Choosing moments to bound the energy of a C₂₀H₁₆ hydrocarbon with three hexagons in the Pariser–Parr–Pople model

The molecule is C₂₀H₁₆, with the SMILES C(C1=CC=CC=C1)=C1C=CC=CC1=CC1=CC=CC=C1. Its 20 carbons, numbered in that order, have one π orbital each, and the 22 bonds are 1–2–…–7, 8–9–…–20, 1–8, 2–7, 8–13 and 15–20. The Hamiltonian is H = −Σ tᵢⱼhᵢⱼ + U Σ nᵢ↑nᵢ↓ + Σ Vᵢⱼ(nᵢ − 1)(nⱼ − 1), where hᵢⱼ = Σσ (c†ᵢσ cⱼσ + h.c.) hops along a bond. The hopping tᵢⱼ is 2.6 eV on 1–8, 9–10, 11–12 and 13–14, 2.2 eV on 1–2, 8–9, 8–13, 10–11, 12–13 and 14–15, and 2.4 eV on the other bonds, with U = 8 eV. The geometry is idealized as flat, with bonds of 1.4 Å, regular rings, radial bonds from the rings and 120° angles in the chains; 8–1–2–3, 2–1–8–13, 8–13–14–15 and 13–14–15–20 are trans. The last sum has each pair of atoms once. At r Å apart, Vᵢⱼ is the screened form U/(2√(1 + 0.6117r²)) rounded to 0.01 eV, which at the shortest distances gives 2.70 eV at 1.40 Å, 1.87 eV at 2.42 Å and 1.66 eV at 2.80 Å.

E₀ is the lowest energy of this finite lattice model with 20 π electrons. Which of eight families of constraints raise a lower bound on it most cheaply?

Bounds are rounded outwards (lower ones down, upper ones up). Unless stated otherwise, gaps and percentages come from the printed numbers.

The Hückel levels are ±5.503, ±5.064, ±4.761, ±3.403, ±3.401, ±2.449, ±2.400 (twice), ±2.338 and ±0.690 eV, so 20 free electrons close a shell below a gap of 1.380 eV, at a total of −64.82 eV. With the interaction, the best determinant found, which breaks spin symmetry with |n↑ − n↓| up to 0.53, gives E₀ ≤ −37.884 eV, and a matrix-product state of bond dimension 200 gives E₀ ≤ −41.807 eV. Their difference, 3.923 eV, serves as the correlation energy.

A ground state makes the matrix ⟨A†B⟩ positive semidefinite for A, B in any list of operators, and has ⟨A†(Σnᵢ − 20)⟩ = 0, so the least ⟨H⟩ under these conditions is a lower bound. The first list has 1, cᵢσ, nᵢ, nᵢ↑nᵢ↓, cᵢ↑cᵢ↓, the spins Sᵢ and their adjoints. Averaging over spin rotations, particle–hole conjugation and the twofold symmetry of H leaves 465 unknown moments, and the bound is −64.817 eV, which up to rounding is no better than dropping the interaction. No state has the optimal moments found. They make atom 2 empty, single and double with probabilities p₀ = 0.000, p₁ = 1.000 and p₂ = 0.000, for which Cauchy–Schwarz limits √(⟨h₁₂⟩² + ⟨h₂₃⟩² + ⟨h₂₇⟩²) to √(8p₁)(√p₀ + √p₂) = 0.00, yet they have √(0.847² + 1.203² + 1.203²) = 1.90.

At atom 2 the equations of motion are
  [c₂↑, H] = −2.2c₁↑ − 2.4c₃↑ − 2.4c₇↑ + 8n₂↓c₂↑ + φc₂↑,
  [n₂↓c₂↑, H] = 8n₂↓c₂↑ + φn₂↓c₂↑ − 2.2(n₂↓c₁↑ − S⁻₂c₁↓ + c†₁↓c₂↑c₂↓) − 2.4(n₂↓c₃↑ − S⁻₂c₃↓ + c†₃↓c₂↑c₂↓) − 2.4(n₂↓c₇↑ − S⁻₂c₇↓ + c†₇↓c₂↑c₂↓),
where φ = 2.7(n₁ − 1) + 2.7(n₃ − 1) + 2.7(n₇ − 1) + 1.87(n₄ − 1) + … is the potential of the other atoms.
They suggest some of these eight candidates, each taken together with adjoints, spin-rotated images and i ↔ j:
- Hubbard operators: nᵢ↓cᵢ↑ on the 20 atoms
- bond hops: c†ᵢσ cⱼσ′ on the 22 bonds
- spin-dressed electrons: Sᶻᵢcⱼ↑ + S⁻ᵢcⱼ↓ on the 22 bonds
- charge-dressed electrons: nᵢcⱼ↑ on the 22 bonds
- exchange operators: Sᵢ·Sⱼ on the 22 bonds
- distant spin dressings: Sᶻᵢcₖ↑ + S⁻ᵢcₖ↓ on the 28 pairs i, k two bonds apart
- three-site density matrices: ρ ⪰ 0 on the 28 connected triples
- stationarity conditions: ⟨[H, A†B]⟩ = 0, true of any eigenstate, for A and B of the form cᵢ↑ or nᵢ↓cᵢ↑

Each round tries every candidate left. The table gives the share of the remaining gap that it closes, and in brackets the moments that it adds. Of those that close at least 2% and a third of the round's largest share, the best per added moment is kept. A row ends when its family is kept, and too large means over 3500 moments. Nothing tried in round 6 reaches 2%, so we stop there. Figures for sets whose bounds aren't printed use unrounded values.

candidate | round 1 | round 2 | round 3 | round 4 | round 5 | round 6
Hubbard operators | 79% (145)
bond hops | 83% (668) | 40% (668) | 21% (654)
spin-dressed electrons | 0% (437) | 22% (623) | 31% (1029) | 42% (1015)
charge-dressed electrons | 51% (437) | 41% (623)
exchange operators | 0% (319) | 0% (319) | 0% (319) | 0% (551) | <0.1% (523) | too large
distant spin dressings | 0% (630) | 12% (882) | 16% (1435) | 26% (1435) | too large | too large
three-site density matrices | 64% (516) | 25% (476) | 7% (406) | 12% (350) | 16% (294)
stationarity conditions | 0% (190) | 0% (190) | 0% (190) | 0% (190) | 0% (190) | 0% (190)

round | added | moments | largest block | seconds for the kept set | E₀ ≥ | gap/correlation energy
1 | Hubbard operators | 610 | 20 | 0.3 | −46.601 | 122%
2 | charge-dressed electrons | 1233 | 42 | 1.4 | −44.620 | 72%
3 | bond hops | 1887 | 42 | 5.2 | −44.041 | 57%
4 | spin-dressed electrons | 2902 | 64 | 17 | −43.094 | 33%
5 | three-site density matrices | 3196 | 64 | 20 | −42.894 | 28%

The spin-dressed electrons work together with the Hubbard operators: they raise the bound by under 0.001 eV in round 1, but by 1.037 eV in round 2. Once the Hubbard operators are in, the gain from bond hops falls from 18.990 eV to 1.904 eV. Leaving one family out of the final set multiplies its gap by 1.62 (Hubbard operators), 1.22 (charge-dressed electrons), 1.56 (bond hops), 1.82 (spin-dressed electrons) and 1.18 (three-site density matrices).

Here are some uncertified moments of the optima found, beside the symmetry-averaged trial state's. Spin correlations are left out where the energy needn't fix them yet.

moment | round 1 | round 2 | round 5 | trial state
⟨n₁↑n₁↓⟩ | 0.123 | 0.124 | 0.144 | 0.154
⟨n₂↑n₂↓⟩ | 0.171 | 0.172 | 0.176 | 0.185
⟨n₃↑n₃↓⟩ | 0.147 | 0.149 | 0.157 | 0.171
⟨n₄↑n₄↓⟩ | 0.157 | 0.156 | 0.162 | 0.172
⟨n₅↑n₅↓⟩ | 0.152 | 0.149 | 0.159 | 0.171
⟨n₆↑n₆↓⟩ | 0.157 | 0.156 | 0.161 | 0.172
⟨n₇↑n₇↓⟩ | 0.148 | 0.149 | 0.158 | 0.171
⟨h₁₂⟩ | 0.892 | 0.880 | 0.822 | 0.704
⟨h₁₈⟩ | 1.258 | 1.255 | 1.317 | 1.424
⟨h₂₃⟩ | 1.111 | 1.100 | 1.118 | 1.160
⟨h₂₇⟩ | 1.114 | 1.102 | 1.117 | 1.162
⟨h₃₄⟩ | 1.273 | 1.267 | 1.258 | 1.260
⟨h₄₅⟩ | 1.227 | 1.208 | 1.211 | 1.229
⟨h₅₆⟩ | 1.225 | 1.204 | 1.209 | 1.230
⟨S₁·S₂⟩ | – | – | −0.138 | −0.084
⟨S₁·S₈⟩ | – | – | −0.312 | −0.340
⟨S₂·S₃⟩ | – | – | −0.217 | −0.217
⟨S₂·S₇⟩ | – | – | −0.218 | −0.218
⟨S₃·S₄⟩ | – | – | −0.280 | −0.261
⟨S₄·S₅⟩ | – | – | −0.262 | −0.248

With the multipliers checked in interval arithmetic, the families kept give −42.894 ≤ E₀ ≤ −41.807 eV.